# A lower bound from sets of anticommuting Pauli strings: the out-of-plane π electrons of oxirene with its C2–H5 bond stretched to 2.50 Å

Oxirene (C₂H₂O, SMILES C1=CO1, with its heavy atoms numbered from the left), with its C2–H5 bond stretched from 1.06 to 2.50 Å. Bond lengths in Å: C1–C2 1.27. We keep 4 electrons in 3 atom-centred combinations of RHF/def2-SVP orbitals, and freeze the other 18. They are 1 = p(C1), 2 = p(C2), 3 = p(O). Only the Coulomb integrals (pp|qq) are kept, and the mean field of the others is included in h.

H = Σ h_pq E_pq + ½ Σ (pq|rs) (E_pq E_rs − δ_qr E_ps), where E_pq = a†_p↑ a_q↑ + a†_p↓ a_q↓. It is defined by these rounded integrals, in units of 10 millihartree, with h_pq = h_qp and (pq|rs) = (qp|rs) = (rs|pq). Any others are zero.
h11 = −141, h22 = −139, h33 = −194, h12 = −16, h13 = −9, h23 = −9
(11|11) = 63, (11|22) = 35, (11|33) = 32, (22|22) = 64, (22|33) = 32, (33|33) = 80

Proved bounds are rounded outwards, and the gaps between them come from the printed numbers. Means, estimates and other approximate numbers below are rounded one at a time, so a list of them can miss its exact total in the last digit, and one that shows as zero may just be small. The bounds and gains that are used to compare choices come from unrounded coefficients, so a proof with rounded ones can differ from them. Choices that are combined are tuned again together, so their gains do not simply add.

The aim is to bound the lowest energy E with two up and two down electrons from below, mainly by using which terms of H anticommute.

## Pauli strings

Give each spin orbital a qubit, and write a string as its 3 up qubits, a dot and its 3 down qubits. The Jordan–Wigner mapping turns an occupation into (1 − Z)/2, and a hop a†_p a_q + a†_q a_p into (XZ…ZX + YZ…ZY)/2, running from p to q. With fixed numbers of up and down electrons, exchanging X and Y in a half that has an even number of each, as all of ours do, leaves a string's mean unchanged, and so does exchanging the two halves, in a ground state that is even or odd under reversing all spins. So we may add up the coefficients of such equivalent strings, and later use whichever of them is convenient. Then E is the mean, in that ground state, of
−323.25 + 42.5 ZII·III + 40 IZI·III + 90 IIZ·III + 17.5 ZZI·III + 16 ZIZ·III + 15.75 ZII·ZII + 17.5 ZII·IZI + 16 ZII·IIZ + 16 IZZ·III + 16 IZI·IZI + 16 IZI·IIZ + 20 IIZ·IIZ − 32 XXI·III − 18 XZX·III − 18 IXX·III

Each string P has P² = 1, so 1 ± P = (1 ± P)²/2 is a square. Bounding every string by itself gives E ≥ −323.25 − 391.25 = −714.5.

## A trial state

H is small enough to diagonalize numerically, so we use the ground state and its energy to choose a short trial state, allowing up to nine configurations and 36 determinants in all. For an upper bound, mix these configurations, where |↑↓2⟩ means a†_1↑ a†_2↓ a†_3↑ a†_3↓ acting on the vacuum, and so on:
φ1 = |↑↓2⟩ − |↓↑2⟩
φ2 = |202⟩
φ3 = |022⟩
The determinant |↑↓2⟩ has the energy −141 − 139 − 2·194 + 80 + 35 + 2·32 + 2·32 = −425. By the Slater–Condon rules, the lower triangle of ⟨φi|H + 425|φj⟩ is
φ1: 0
φ2: −32, 26
φ3: −32, 0, 31
Take ψ = 10 φ1 + 7 φ2 + 6 φ3. Then ⟨ψ|H + 425|ψ⟩ = −5930 and ⟨ψ|ψ⟩ = 285, so E ≤ −425 − 5930/285 ≤ −445.80.

## Using the numbers of electrons

A term c P wastes |c| + c ⟨P⟩, which we work out, like the later slacks and sums of squares, from unrounded means. In ψ, the strings with only Z waste about 229.9, and the others waste 38.8. But the numbers of electrons are fixed, so
M↑ = 1 + ZII·III + IZI·III + IIZ·III
is zero. So we can add ½ (M B + B M) for any B, which is the product M B without the pairs of strings that anticommute. Each string in B adds its coefficient to all its products with a single Z, so it can reduce several of them at once. We can also subtract a product (1 ± P)(1 ± P′) of commuting strings, which is a square, and wastes little if one factor nearly vanishes in ψ. We let B have a constant, each single Z and each hop with a nonzero (pq|rr), and allow every product in which P and P′ are single Z, or are ZZ that share a Z. We expect good multiples to cancel the strings whose signs are wrong for ψ, and to leave large ones with the right sign, as the next step will need those. To find the multiples, we don't use ψ, but look ahead, and tune them for a high bound together with sets of anticommuting strings of any size, with a small penalty on the products. We keep those multiples throughout, though others may suit single strings or pairs better. With multiples that were tuned numerically, together with anticommuting sets, adding
M↑ (−27.5 − 3.75 ZII·III − 3.75 IZI·III − 12.25 IIZ·III − 8.75 III·ZII − 8.75 III·IZI − 7.25 III·IIZ)
and subtracting
1.25(1 + ZII·III)(1 + III·ZII) + 12.75(1 + IIZ·III)(1 + III·IIZ)
leaves the constant −384.5 and these strings.

| string | coefficient | mean in ψ |
| --- | --- | --- |
| IIZ·III | 17.5 | −1.00 |
| ZZI·III | 10 | −1.00 |
| ZII·ZII | 5.75 | −0.40 |
| IZI·IZI | 7.25 | −0.40 |
| XXI·III | −32 | 0.91 |
| XZX·III | −18 | 0.00 |
| IXX·III | −18 | 0.00 |

The products waste about 0.6. Now the strings with only Z waste about 7.8 and the others 38.8, and bounding each by itself gives E ≥ −384.5 − 108.5 = −493.

## Pairs of anticommuting strings

Two strings anticommute when the number of places at which they have different letters, neither of them I, is odd. If all the strings in A = Σ c P anticommute with each other, their cross terms cancel and A² = Σ c². So for any r ≥ √(Σ c²), r + A ≥ (r + A)²/2r ≥ 0, and the whole set costs r in place of Σ |c|. We take r to be that root, rounded up. A small term x that joins a large term z then adds only about x²/2z. So we expect a string whose mean is small to do best with a partner that is large and already has the right sign. A large string can be divided among several sets, and it is best divided in proportion to the sizes of its partners.

Searching numerically through the eleven inequivalent pairs for the best bound, and then dropping any that add little, gives these.

| set | r | slack in ψ |
| --- | --- | --- |
| 5.75 ZII·ZII − 5.9 XXI·III | 8.24 | 0.54 |
| 7.25 IZI·IZI − 7.5 XXI·III | 10.44 | 0.67 |
| −18.6 XXI·III − 18 XZX·III | 25.89 | 8.92 |
| 17.5 IIZ·III − 11.5 IXX·III | 20.95 | 3.45 |
| 10 ZZI·III − 6.5 IXX·III | 11.93 | 1.93 |

Hence E ≥ −384.5 − 8.24 − 10.44 − 25.89 − 20.95 − 11.93 = −461.95.

## Larger sets

The same square shows that the means of anticommuting strings obey the uncertainty relation Σ ⟨P⟩² ≤ 1. The bound above, with its best shares, would be reached if each string had the mean −c/r of its set, or ±1 outside any set. A larger set can help only if those means break the relation. Repeat the numerical search, with sets of any size. Its result includes four larger sets. The table has the three with the largest r, and for comparison one random set, cut to its three largest strings. The last column is what each would add alone to the pairs' bound (computed, not proved).

| source | strings | means that reach the bound | their sum of squares | the same sum in ψ | gain |
| --- | --- | --- | --- | --- | --- |
| the search | IIZ·III, XZX·III, IXX·III | −0.84, 0.70, 0.55 | 1.48 | 1.00 | 4.2 |
| the search | IZI·IZI, XXI·III, IYY·III | −0.70, 0.72, 0.55 | 1.30 | 1.00 | 1.4 |
| the search | ZII·ZII, XXI·III, XZX·III | −0.70, 0.72, 0.70 | 1.48 | 1.00 | 3.2 |
| random | ZZI·III, XZX·III, IXX·III | −0.84, 0.70, 0.55 | 1.48 | 1.00 | 2.8 |

In full, that search gives these sets.

| set | r | slack in ψ |
| --- | --- | --- |
| 5.75 ZII·ZII − 14.7 XXI·III − 6.2 XZX·III | 16.96 | 1.23 |
| 17.5 IIZ·III − 7.5 XZX·III − 7.1 IXX·III | 20.33 | 2.83 |
| 10 ZZI·III − 4.3 XZX·III − 4 IXX·III | 11.6 | 1.60 |
| 7.25 IZI·IZI − 17.3 XXI·III − 6.9 IYY·III | 19.99 | 1.28 |

Hence E ≥ −384.5 − 16.96 − 20.33 − 11.6 − 19.99 = −453.38.

## Result

So −453.38 ≤ E ≤ −445.80 is proved for this Hamiltonian. The window is 7.58 wide (about 76 millihartree). Diagonalizing in floating point gives E ≈ −446.01, which isn't part of the proof.